Two strictly correlated electrons in an exponential dot with a dome-shaped core

In the continuous plane, two electrons have a density ρ that is the sum of a part ∝ √(1 − r²/4) for r < 2, holding 1, and a part ∝ exp(−r), holding 1. Pairs at distance d repel with w = 1/d. V is the least mean repulsion of any plan, a joint distribution of the two positions with density ρ.

Bounds on the repulsion are rounded outwards (lower ones down, upper ones up). Gaps come from the printed numbers.

The distance is at most r₁ + r₂, with equality on opposite sides of the centre. Its mean is therefore at most ∫rρ ≈ 1·1.178 + 1·2 = 3.178, and as w is falling and convex, V ≥ w(∫rρ) ≥ 0.314. Placing the second electron at −r₁ gives V ≤ ∫ρ/(4r) ≤ 0.545. Convexity also makes it best to match small radii with large ones, since swapping partners brings two distances closer together whenever one pair has both larger radii. With N(r) the mean number within r, the optimal plan has N(r₁) = t and N(r₂) = 2 − t, for t uniform in (0, 1). The two radii meet at r = 1.36.

To bound its energy, cut t into K equal slices. Since w is convex, a pair's mean repulsion in a slice is at least w at its mean distance (Jensen), and at most the chord of w there, drawn across all distances that the positions' ranges allow (w at the least, if they are unbounded). For K = 5, with the chords from unrounded radii:
t | inner radius | outer radius | mean distance | repulsion ≥ | ≤
0 to 0.2 | 0 to 0.526 | 2.99 to ∞ | 0.342 + 4.24 | 0.218 | 0.334
0.2 to 0.4 | 0.526 to 0.776 | 2.02 to 2.99 | 0.656 + 2.46 | 0.320 | 0.334
0.4 to 0.6 | 0.776 to 0.985 | 1.74 to 2.02 | 0.883 + 1.86 | 0.364 | 0.368
0.6 to 0.8 | 0.985 to 1.18 | 1.54 to 1.74 | 1.08 + 1.64 | 0.367 | 0.370
0.8 to 1 | 1.18 to 1.36 | 1.36 to 1.54 | 1.27 + 1.45 | 0.367 | 0.370

Averaging over the slices, with the last upper bound standing for V in gap/V:
K | V ≥ | V ≤ | gap/V | time
1 | 0.314 | 0.736 | 128% | <0.01 s
2 | 0.321 | 0.460 | 42% | <0.01 s
5 | 0.3272 | 0.3552 | 8.5% | 0.01 s
20 | 0.32952 | 0.33233 | 0.85% | 0.04 s
100 | 0.329770 | 0.330036 | 0.081% | 0.2 s
500 | 0.329794 | 0.329826 | 0.0097% | 0.8 s

The dual certificate is the Kantorovich potential u, with u′(r) = w′(r + f), where f is the partner's radius, and u(∞) = 0. Then u(r₁) + u(r₂) − w(d) is greatest on the plan, where it equals 0.621, so V = ∫ρu − 0.621. Uncertified values:
r | N(r) | f | w(r + f) | u(r) | u(f)
0.11 | 0.010 | 6.62 | 0.149 | 0.619 | 0.150
0.25 | 0.050 | 4.75 | 0.200 | 0.615 | 0.206
0.45 | 0.150 | 3.37 | 0.262 | 0.604 | 0.279
0.66 | 0.301 | 2.44 | 0.323 | 0.586 | 0.358
0.83 | 0.449 | 1.922 | 0.363 | 0.566 | 0.419
0.99 | 0.605 | 1.736 | 0.367 | 0.544 | 0.443
1.1 | 0.718 | 1.622 | 0.367 | 0.529 | 0.459
1.3 | 0.934 | 1.42 | 0.368 | 0.502 | 0.486
1.4 | 1.044 | 1.32 | 0.368 | 0.489 | 0.500
1.6 | 1.259 | 1.1212 | 0.367 | 0.462 | 0.526
2 | 1.594 | 0.783 | 0.359 | 0.408 | 0.572
3.4 | 1.853 | 0.444 | 0.260 | 0.276 | 0.604